Lehmann's bounds on four ¹A₁′ levels of two electrons on charges 1, 3/2, 3/2 and 3/2 (centred triangle, R = 1.5 bohr)

Two electrons move in the continuum around fixed point charges: X(2), X(3) and X(4) form an equilateral triangle, at a distance R from X(1) at its centre, where R = 1.5. In atomic units Ĥ = h₁ + h₂ + 1/r₁₂, with h = −∇²/2 − 1/r_X(1) − (3/2)/r_X(2) − (3/2)/r_X(3) − (3/2)/r_X(4). Energies omit the Coulomb energy among the centres, 3·(3/2)/1.5 + 3·(9/4)/2.598 ≈ 5.598. The point group is D3h, with X(1) at (0, 0, 0), X(2) at (1.50, 0, 0), X(3) at (−0.75, 1.30, 0) and X(4) at (−0.75, −1.30, 0). In the sector ¹A₁′ (totally symmetric), the levels are E₀ ≤ E₁ ≤ …, with each multiplet counted once. Enclose the lowest few together.

Energy bounds are rounded outwards (lower ones and ρ down, upper ones up), and certified gaps are rounded up. Heights above E₀ and their percentages come from the printed bounds.

The states of h below −0.73 are counted by the eigenvalues above 1 of its Birman–Schwinger kernel. Expanding that in 1540 Sturmians, with a bound on the rest, shows that eigenvalue number 29 is at most 0.977, so there are only 28: 6×a₁′ + 6×e′ + 3×a₂″ + 3×e″ + a₂′. Gaussian orbitals |i⟩ approximate those, and 2×a₁′ + e′ + e″ more allow for correlation. Bounds on their residuals prove h ≥ Σ eᵢ|i⟩⟨i| − 0.73(1 − P), where P projects on all 34. These are the main ones used below, with their radius about the centre of charge, their mean inverse distance from each kind of centre (which shows where they sit) and their e:

orbital | √⟨r²⟩ | ⟨1/r_X(1)⟩ | ⟨1/r_X(2)⟩ | e
1a₁′ | 1.26 | 1.18 | 0.73 | −3.483
1e′ | 1.70 | 0.69 | 0.83 | −2.808
2a₁′ | 1.93 | 1.00 | 0.67 | −2.009
2e′ | 2.2 | 0.54 | 0.52 | −1.660
3a₁′ | 2.7 | 0.45 | 0.45 | −1.460
4a₁′ | 3.4 | 0.41 | 0.37 | −1.118
5a₁′ | 3.8 | 0.39 | 0.33 | −0.983

Without repulsion a configuration has its bare energy, the sum of its e. A state with an electron outside P is only known to lie above −3.483 − 0.73 = −4.213, a ceiling on every bound from these orbitals. Bazley's projection restores part of the repulsion: by Cauchy–Schwarz, 1/r₁₂ is at least the operator that is (Q r₁₂ Q)⁻¹ on a set Q of configurations and 0 elsewhere, so that replacement lowers every level.

Alone in Q, a configuration is lifted by 1/⟨r₁₂⟩, which is less than its true ⟨1/r₁₂⟩, while the others stay at their bare energies. The lowest few are:

sector | configuration | bare | ⟨r₁₂⟩ | bare + 1/⟨r₁₂⟩ | ⟨1/r₁₂⟩
¹A₁′ | (1a₁′)² | −3.483 − 3.483 = −6.966 | 1.635 | −6.35 | 0.799
¹A₁′ | (1e′)² | −2.808 − 2.808 = −5.616 | 1.826 | −5.07 | 0.845
¹A₁′ | 1a₁′ 2a₁′ | −3.483 − 2.009 = −5.492 | 2.012 | −4.99 | 0.776
¹A₁′ | 1a₁′ 3a₁′ | −3.483 − 1.460 = −4.943 | 2.772 | −4.58 | 0.450
¹A₁′ | 1a₁′ 4a₁′ | −3.483 − 1.118 = −4.601 | 3.408 | −4.31 | 0.378
¹A₁′ | 1e′ 2e′ | −2.808 − 1.660 = −4.468 | 2.646 | −4.09 | 0.512
¹A₁′ | 1a₁′ 5a₁′ | −3.483 − 0.983 = −4.466 | 3.744 | −4.20 | 0.350

That projection supplies a ρ ≤ Eₙ. Take the lowest n Ritz functions ψ of K correlated Gaussians, with upper bounds λ and residuals r = (Ĥ − λ)ψ. If their matrix of (Ĥ − x)(Ĥ − ρ) has k negative eigenvalues, then at least k levels lie between x and ρ, so Eₙ₋ₖ > x. That is Lehmann's bound. Even with half its kinetic energy, h is certified to stay above −4.7. So with T the electrons' kinetic energy and any s > 0, Ĥ + c ≥ (T + s)/2 for c = 9.4 + s/2. Dividing the product by Ĥ + c gives a weighted bound, in which (ρ + c)μ takes the place of ‖r‖² when x is near λ, for a certified μ ≥ 2⟨r|(T + s)⁻¹|r⟩. For comparison, "one by one" estimates the gap from applying that to single functions from the top down, each taking as its ρ the better of the result for the level above and Bazley's bound on it.

¹A₁′ has 8·9/2 (a₁′⊗a₁′) + 7·8/2 (e′⊗e′) + 3·4/2 (a₂″⊗a₂″) + 4·5/2 (e″⊗e″) + 1·2/2 (a₂′⊗a₂′) = 81 configurations. With Q made from the lowest orbitals:

orbitals | size of Q | E₀ ≥ | E₁ ≥ | E₂ ≥ | E₃ ≥ | E₄ ≥
1 | 1 | −6.355 | −5.616 | −5.492 | −4.943 | −4.601
3 | 2 | −6.331 | −5.492 | −5.010 | −4.943 | −4.601
4 | 4 | −6.308 | −5.058 | −4.943 | −4.824 | −4.601
5 | 5 | −6.305 | −5.057 | −4.943 | −4.824 | −4.601
8 | 10 | −6.301 | −5.050 | −4.816 | −4.601 | −4.561
13 | 18 | −6.297 | −5.034 | −4.807 | −4.558 | −4.466
18 | 30 | −6.294 | −5.030 | −4.798 | −4.556 | −4.318
28 | 55 | −6.292 | −5.025 | −4.796 | −4.548 | −4.288
31 | 69 | −6.287 | −5.013 | −4.777 | −4.546 | −4.276
34 | 81 | −6.282 | −5.007 | −4.770 | −4.541 | −4.276

Take n = 4, ρ = −4.276, s = 2 and c = 10.4. In brackets is each Ritz value's gap to its weighted lower bound, with both rounded outwards:

K | λ₀ | λ₁ | λ₂ | λ₃ | seconds
4 | −6.052 (no bound) | −4.731 (no bound) | −4.540 (no bound) | −4.236 (no bound) | 0.4
8 | −6.201 (1.572) | −4.868 (1.677) | −4.626 (1.714) | −4.402 (1.708) | 0.8
16 | −6.239 (0.133) | −4.925 (1.151) | −4.684 (0.789) | −4.464 (0.824) | 1.5
32 | −6.250 (0.038) | −4.948 (0.149) | −4.712 (0.365) | −4.502 (0.348) | 4.8
64 | −6.2544 (0.0044) | −4.954 (0.025) | −4.718 (0.039) | −4.511 (0.094) | 16
128 | −6.25490 (0.00077) | −4.9551 (0.0037) | −4.7195 (0.0055) | −4.512 (0.017) | 55

At K = 128, the certified gaps compare with the estimates from the matrix's diagonal alone:

level | ‖r‖²/(ρ − λ) | unweighted gap | μ(ρ + c)/(ρ − λ) | weighted gap | one by one
E₀ | 0.227/1.97890 ≈ 0.11 | 0.13 | 0.000246·6.124/1.97890 ≈ 0.00076 | 0.00077 | 0.0010
E₁ | 0.273/0.6791 ≈ 0.40 | 0.54 | 0.000393·6.124/0.6791 ≈ 0.0035 | 0.0037 | 0.010
E₂ | 0.189/0.4435 ≈ 0.43 | 0.65 | 0.000390·6.124/0.4435 ≈ 0.0054 | 0.0055 | 0.012
E₃ | 0.223/0.236 ≈ 0.94 | 0.59 | 0.000593·6.124/0.236 ≈ 0.015 | 0.017 | 0.015

level | leading configurations (uncertified) | best enclosure | height above E₀
E₀ | (1a₁′)² 95% | [−6.25567, −6.25490] | —
E₁ | (1e′)² 55%, 1a₁′ 2a₁′ 35% | [−4.9588, −4.9551] | [1.29610, 1.30057] (±0.17%)
E₂ | 1a₁′ 2a₁′ 47%, (1e′)² 28% | [−4.7250, −4.7195] | [1.52990, 1.53617] (±0.20%)
E₃ | 1a₁′ 3a₁′ 79%, (1e′)² 7% | [−4.529, −4.512] | [1.72590, 1.74367] (±0.51%)